Kerr modes with pair hopping on a triangle with a tail

The a are boson annihilation operators, with no limit on the numbers n = a†a. Enclose the lowest eigenvalue E₀ of
  (a) H = −2a₁†a₁ − 8a₂†a₂ − 2a₃†a₃ − 2a₄†a₄ + 7a₁†²a₁² + 7a₂†²a₂² + 8a₃†²a₃² + 7a₄†²a₄² − (4a₁² + 6a₂² + 4a₃² + 4a₄² + 2a₂†²a₁² + 2a₃†²a₁² + a₃†²a₂² + 2a₄†²a₃² + h.c.)
  (b) H = −2a₁†a₁ − 2a₂†a₂ + 2a₃†a₃ + 9a₁†²a₁² + 9a₂†²a₂² + 7a₃†²a₃² + 7a₄†²a₄² − (3a₁² + 3a₂² + 12a₃² + 3a₄² + 2a₂†²a₁² + 2a₃†²a₁² + 2a₃†²a₂² + a₄†²a₃² + h.c.)
  (c) H = a₁†a₁ + a₂†a₂ − 8a₃†a₃ + a₄†a₄ + 5a₁†²a₁² + 5a₂†²a₂² + 4a₃†²a₃² + 4a₄†²a₄² − (12a₁² + 12a₂² + 6a₃² + a₂†²a₁² + a₃†²a₁² + a₃†²a₂² + a₄†²a₃² + h.c.)
  (d) H = −2a₁†a₁ − 2a₂†a₂ + 7a₁†²a₁² + 7a₂†²a₂² + 7a₃†²a₃² + 7a₄†²a₄² − (6a₁² + 6a₂² + 4a₃² + 4a₄² + 2a₂†²a₁² + a₃†²a₁² + a₃†²a₂² + 2a₄†²a₃² + h.c.)

Bounds are rounded outwards (lower ones down, upper ones up). Percentages come from the rounded numbers as printed.

(a) With |A|² = A†A, put each term that changes the n's into a square:
  2|a₁² − a₂²|² = 2a₁†²a₁² + 2a₂†²a₂² − (2a₂†²a₁² + h.c.)
  2|a₁² − a₃²|² = 2a₁†²a₁² + 2a₃†²a₃² − (2a₃†²a₁² + h.c.)
  (1/6)|2a₂² − 3a₃²|² = (2/3)a₂†²a₂² + (3/2)a₃†²a₃² − (a₃†²a₂² + h.c.)
  (1/6)|3a₃² − 4a₄²|² = (3/2)a₃†²a₃² + (8/3)a₄†²a₄² − (2a₄†²a₃² + h.c.)
  (4/15)|−5 + 3a₁²|² = 20/3 + (12/5)a₁†²a₁² − (4a₁² + h.c.)
  (3/5)|−5 + 2a₂²|² = 15 + (12/5)a₂†²a₂² − (6a₂² + h.c.)
  (4/15)|−5 + 3a₃²|² = 20/3 + (12/5)a₃†²a₃² − (4a₃² + h.c.)
  (1/5)|−5 + 4a₄²|² = 5 + (16/5)a₄†²a₄² − (4a₄² + h.c.)
Since a†²a² = n(n − 1), what is left is −100/3 and a function of each whole number n:
  (3/5)n₁(n₁ − 1) − 2n₁ ≥ −14/5, at n₁ = 2
  (29/15)n₂(n₂ − 1) − 8n₂ ≥ −62/5, at n₂ = 3
  (3/5)n₃(n₃ − 1) − 2n₃ ≥ −14/5, at n₃ = 2
  (17/15)n₄(n₄ − 1) − 2n₄ ≥ −2, at n₄ = 1
The squares are nonnegative, so adding all this gives E₀ ≥ −160/3 ≥ −53.3334.

For an upper bound, take coherent states with α = (1.4, 1.4, 1.2, 1), which replace each a and a† by its α. Then ⟨H⟩ = −2·1.96 − 8·1.96 − 2·1.44 − 2 + 7·3.8416 + 7·3.8416 + 8·2.0736 + 7 − 8·1.96 − 12·1.96 − 8·1.44 − 8 − 4·3.8416 − 4·2.8224 − 2·2.8224 − 4·1.44 = −43.8896.

Hence −53.3334 ≤ E₀ ≤ −43.8896, a gap of 22% of the trial energy's depth below the vacuum (at 0).

(b) Take
  2|a₁² − a₂²|² = 2a₁†²a₁² + 2a₂†²a₂² − (2a₂†²a₁² + h.c.)
  |2a₁² − a₃²|² = 4a₁†²a₁² + a₃†²a₃² − (2a₃†²a₁² + h.c.)
  |2a₂² − a₃²|² = 4a₂†²a₂² + a₃†²a₃² − (2a₃†²a₂² + h.c.)
  (1/2)|a₃² − 2a₄²|² = (1/2)a₃†²a₃² + 2a₄†²a₄² − (a₄†²a₃² + h.c.)
  (1/2)|−3 + 2a₁²|² = 9/2 + 2a₁†²a₁² − (3a₁² + h.c.)
  (1/2)|−3 + 2a₂²|² = 9/2 + 2a₂†²a₂² − (3a₂² + h.c.)
  (1/2)|−8 + 3a₃²|² = 32 + (9/2)a₃†²a₃² − (12a₃² + h.c.)
  (1/2)|−2 + 3a₄²|² = 2 + (9/2)a₄†²a₄² − (3a₄² + h.c.)
What is left is −43 and
  n₁(n₁ − 1) − 2n₁ ≥ −2, at n₁ = 1
  n₂(n₂ − 1) − 2n₂ ≥ −2, at n₂ = 1
  2n₃ ≥ 0, at n₃ = 0
  (1/2)n₄(n₄ − 1) ≥ 0, at n₄ = 0
So E₀ ≥ −47.

For an upper bound, take coherent states with α = (1.2, 1.2, 1.6, 0.8). Then ⟨H⟩ = −2·1.44 − 2·1.44 + 2·2.56 + 9·2.0736 + 9·2.0736 + 7·6.5536 + 7·0.4096 − 6·1.44 − 6·1.44 − 24·2.56 − 6·0.64 − 4·2.0736 − 4·3.6864 − 4·3.6864 − 2·1.6384 = −38.1952.

Hence −47 ≤ E₀ ≤ −38.1952, a gap of 23% of the trial energy's depth below the vacuum (at 0).

(c) Take
  |a₁² − a₂²|² = a₁†²a₁² + a₂†²a₂² − (a₂†²a₁² + h.c.)
  |a₁² − a₃²|² = a₁†²a₁² + a₃†²a₃² − (a₃†²a₁² + h.c.)
  |a₂² − a₃²|² = a₂†²a₂² + a₃†²a₃² − (a₃†²a₂² + h.c.)
  (1/4)|a₃² − 4a₄²|² = (1/4)a₃†²a₃² + 4a₄†²a₄² − (a₄†²a₃² + h.c.)
  3|−4 + a₁²|² = 48 + 3a₁†²a₁² − (12a₁² + h.c.)
  3|−4 + a₂²|² = 48 + 3a₂†²a₂² − (12a₂² + h.c.)
  |−6 + a₃²|² = 36 + a₃†²a₃² − (6a₃² + h.c.)
What is left is −132 and
  n₁ ≥ 0, at n₁ = 0
  n₂ ≥ 0, at n₂ = 0
  (3/4)n₃(n₃ − 1) − 8n₃ ≥ −51/2, at n₃ = 6
  n₄ ≥ 0, at n₄ = 0
So E₀ ≥ −315/2 = −157.5.

For an upper bound, take coherent states with α = (2, 2, 2.2, 1). Then ⟨H⟩ = 4 + 4 − 8·4.84 + 1 + 5·16 + 5·16 + 4·23.4256 + 4 − 24·4 − 24·4 − 12·4.84 − 2·16 − 2·19.36 − 2·19.36 − 2·4.84 = −141.2176.

Hence −157.5 ≤ E₀ ≤ −141.2176, a gap of 12% of the trial energy's depth below the vacuum (at 0).

(d) Take
  2|a₁² − a₂²|² = 2a₁†²a₁² + 2a₂†²a₂² − (2a₂†²a₁² + h.c.)
  (1/12)|3a₁² − 4a₃²|² = (3/4)a₁†²a₁² + (4/3)a₃†²a₃² − (a₃†²a₁² + h.c.)
  (1/12)|3a₂² − 4a₃²|² = (3/4)a₂†²a₂² + (4/3)a₃†²a₃² − (a₃†²a₂² + h.c.)
  (1/3)|2a₃² − 3a₄²|² = (4/3)a₃†²a₃² + 3a₄†²a₄² − (2a₄†²a₃² + h.c.)
  (2/5)|−5 + 3a₁²|² = 10 + (18/5)a₁†²a₁² − (6a₁² + h.c.)
  (2/5)|−5 + 3a₂²|² = 10 + (18/5)a₂†²a₂² − (6a₂² + h.c.)
  (1/3)|−4 + 3a₃²|² = 16/3 + 3a₃†²a₃² − (4a₃² + h.c.)
  4|−1 + a₄²|² = 4 + 4a₄†²a₄² − (4a₄² + h.c.)
What is left is −88/3 and
  (13/20)n₁(n₁ − 1) − 2n₁ ≥ −27/10, at n₁ = 2
  (13/20)n₂(n₂ − 1) − 2n₂ ≥ −27/10, at n₂ = 2
  nothing on site 3
  nothing on site 4
So E₀ ≥ −521/15 ≥ −34.7334.

For an upper bound, take coherent states with α = (1.2, 1.2, 1.2, 1). Then ⟨H⟩ = −2·1.44 − 2·1.44 + 7·2.0736 + 7·2.0736 + 7·2.0736 + 7 − 12·1.44 − 12·1.44 − 8·1.44 − 8 − 4·2.0736 − 2·2.0736 − 2·2.0736 − 4·1.44 = −31.6432.

Hence −34.7334 ≤ E₀ ≤ −31.6432, a gap of 9.8% of the trial energy's depth below the vacuum (at 0).